Inner projections for two particles on a sphere, with inverse-quartic repulsion

Two spin-½ fermions on the surface of a sphere in ℝ³ have H = −½(∇₁² + ∇₂²) + V, with V = 10/r⁴ along the chord r, for unit radius. E is the lowest level of symmetry ¹Fᵉ, whose states are functions of r times (ζ₁z₂ − ζ₂z₁)(ζ₁² − ζ₂²), with ζ = x + iy.

Bounds are rounded outwards (lower ones down, upper ones up). Gaps come from the printed numbers.

Write the state as f(r) times the free state with orbital momenta 1 and 3. On f, H = 7 + K + V, and means ⟨…⟩ have the weight r⁵(4 − r²)² on [0, 2]. Here Krᵏ = ¼k(k + 10) rᵏ − k(k + 4) rᵏ⁻², so Kr = −5/r + (11/4)r and Kr² = −12 + 6r². Its levels are 0, 6, 14, … ⟨Krᵏ⟩ = 0 and ⟨r⟩ = 320/231 give ⟨r⁻¹⟩ = 16/21, ⟨r²⟩ = 2, ⟨r³⟩ = 1280/429, ⟨r⁴⟩ = 32/7, ⟨r⁵⟩ = 1024/143, ⟨r⁶⟩ = 80/7, ⟨r⁷⟩ = 4096/221 and ⟨r⁸⟩ = 640/21.

Schwarz's inequality gives V ≥ |g⟩⟨g|/⟨g²/V⟩ for any g. Choosing g = (K − ε)f makes this weaker repulsion solvable: it lifts as many of K's levels above ε as the quadratic form G = ⟨fg⟩ + ⟨g²/V⟩ has negative directions. Try f = 1, with Kf = 0 and 1/V = r⁴/10:
⟨r⁴f²⟩ = ⟨r⁴⟩ = 32/7.
So G = (16/35)ε² − ε, negative from 0 to 2.188. Hence E − 7 ≥ 2.187.

At ε = 2.901, one level must be lifted:
f = 1 − 1.6r − 0.22r²
g = 8/r − 0.261 + 0.2416r − 0.68178r²
⟨fg⟩ ≈ ⟨8/r − 13.061 − 1.1008r − 1.01092r² + 1.037696r³ + 0.1499916r⁴⟩ ≈ −6.730688
⟨g²/V⟩ ≈ ⟨6.4r² − 0.4176r³ + 0.3933721r⁴ − 1.1034595r⁵ + 0.041425972r⁶ − 0.03294361r⁷ + 0.046482397r⁸⟩ ≈ 6.730062.
G ≈ −0.000626 < 0, so E − 7 ≥ 2.901. Bazley's projection on 1, 2, 4, 8 and 16 of K's eigenfunctions gives 2.187, 2.858, 2.9088, 2.90990 and 2.91001521.

Building f from the first n of 1, r, r², …, with Rayleigh–Ritz in the same, encloses E − 7. Gaps are relative to V's shift of this level, about 2.91.
n | lower | upper | gap | time
2 | 2.89 | 3.01 | 4.1% | 10 ms
3 | 2.901 | 2.925 | 0.82% | 10 ms
4 | 2.9083 | 2.9108 | 0.086% | 20 ms
6 | 2.90994 | 2.91023 | 0.010% | 20 ms
8 | 2.910008 | 2.910027 | 0.00065% | 40 ms
12 | 2.91001548 | 2.91001582 | 1.2×10⁻⁵% | 60 ms
16 | 2.9100155774 | 2.9100155857 | 2.9×10⁻⁷% | 0.11 s
So 9.9100155774 ≤ E ≤ 9.9100155857.